Bounds on the magnetization curve of the spin-1 Heisenberg antiferromagnet on the J₁–J₂ triangular lattice, J = (1, 3/4)

Spins 1 sit on the infinite J₁–J₂ triangular lattice. Its 2D cell has one site (A), and A(1,0) is A shifted by (1,0) cells. Each cell's six bonds form two symmetry classes:
class 1, J₁ = 1: A–A(1,0), A–A(0,1), A–A(1,−1) (first neighbours, making a connected net)
class 2, J₂ = 3/4: A–A(1,1), A–A(2,−1), A–A(1,−2) (second neighbours, making separate nets)
H = Σ J Sᵢ·Sⱼ − h Σ Sᶻᵢ counts each bond once, with ħ = 1. Bound the ground-state energy per site e at every h ≥ 0, and the field h* at which all spins become polarized.

Decimal bounds and ranges are rounded outwards (lower ends down, upper ends up). Gaps come from the rounded bounds.

Let c₁, c₂ be the mean of ⟨S·S⟩ over each class, and m that of ⟨Sᶻ⟩. Then e = 3c₁ + (9/4)c₂ − hm. A piece with total spin T has Tᶻ ≤ T, so any rising line under its levels, plotted against T, is an operator inequality in Tᶻ. Averaged over the piece's symmetry copies, it holds for these means in any state. S₁, S₂, … are a piece's spins as listed, and a sum of spins shares its letter with its quantum number.

The bond A–A(1,0) has levels −2, −1, 1 at T = 0, 1, 2, so c₁ ≥ max[−2, 2m − 2, 4m − 3].
The bond A–A(1,1) likewise gives c₂ ≥ max[−2, 2m − 2, 4m − 3].
(a) On the tetrahedron {A, A(1,0), A(0,−1), A(−1,1)}, T = S₁+S₂+S₃+S₄ gives S₁·S₂ + S₁·S₃ + S₁·S₄ + S₂·S₃ + S₂·S₄ + S₃·S₄ = (1/2)T(T+1) − 4. Its lowest level for each T is −4, −3, −1, 2, 6 at T = 0, 1, 2, 3, 4, and Tᶻ averages to 4m. So
  3c₁ + 3c₂ ≥ max[−4, 4m − 4, 8m − 5, 12m − 7, 16m − 10].
(b) The tetrahedron {A, A(1,0), A(0,1), A(1,1)} has the levels of (a), and Tᶻ averages to 4m. So
  5c₁ + c₂ ≥ max[−4, 4m − 4, 8m − 5, 12m − 7, 16m − 10].

Minimizing e under these, with c₁ ≤ 1, c₂ ≤ 1 and |m| ≤ 1, gives a broken line:
h | optimal c₁, c₂ | optimal m | e ≥
0 to 7/2 | −2/3, −2/3 | 0 | −7/2
7/2 to 7 | −1/2, −1/2 | 1/4 | −21/8 − (1/4)h
7 to 21/2 | −1/6, −1/6 | 1/2 | −7/8 − (1/2)h
21/2 to 14 | 1/3, 1/3 | 3/4 | 7/4 − (3/4)h
above 14 | 1, 1 | 1 | 21/4 − h
As e is concave in h, and its slope is at least −1, only the corners need proof, each by a positive combination of the inequalities:
  h = 0: e = (33/16)(c₁ + c₂) + (3/16)(5c₁ + c₂) ≥ −11/4 − 3/4 = −7/2
  h = 7/2: e = (11/16)(3c₁ + 3c₂ − 4m) + (3/16)(5c₁ + c₂ − 4m) ≥ −11/4 − 3/4 = −7/2
  h = 7: e = (11/16)(3c₁ + 3c₂ − 8m) + (3/16)(5c₁ + c₂ − 8m) ≥ −55/16 − 15/16 = −35/8
  h = 21/2: e = (33/16)(c₁ + c₂ − 4m) + (3/16)(5c₁ + c₂ − 12m) ≥ −77/16 − 21/16 = −49/8
  h = 14: e = (11/16)(3c₁ + 3c₂ − 16m) + (3/16)(5c₁ + c₂ − 16m) ≥ −55/8 − 15/8 = −35/4

Trial states give upper bounds. In the cone state the spins have an azimuth advancing by 0° and 180° per cell along the axes, and one polar angle θ. So e ≤ −(7/4) sin²θ + (21/4) cos²θ − h cos θ, which is least at cos θ = (1/14)h, up to 1.
State 1 has all spins up: c₁ = 1, c₂ = 1 and m = 1, so e ≤ 21/4 − h.

The pieces are added one at a time below. Gaps are relative to 1.750, the size of the trial energy at h = 0. The last column is what the inequalities allow once e is at most the trial energy, before that is rounded.
h | e ≥ from bonds | with (a) | with (b) | e ≤ | gap | m over its saturated value
0 | −10.500 | −4.500 | −3.500 | −1.750 (cone) | 100% | ≤ 0.38
2 | −10.500 | −4.500 | −3.500 | −1.892 (cone) | 92% | ≤ 0.50
4 | −10.500 | −4.500 | −3.625 | −2.321 (cone) | 75% | ≤ 0.59
6 | −10.500 | −4.875 | −4.125 | −3.035 (cone) | 62% | ≤ 0.69
8 | −10.500 | −5.500 | −4.875 | −4.035 (cone) | 48% | 0.11 to 0.79
10 | −10.500 | −6.500 | −5.875 | −5.321 (cone) | 32% | 0.31 to 0.86
12 | −11.250 | −7.500 | −7.250 | −6.892 (cone) | 20% | 0.51 to 0.93

Above h = 14 the lower bound equals the polarized state's energy, so h* ≤ 14. The cone is lower than that state up to h = 14. So h* = 14 exactly.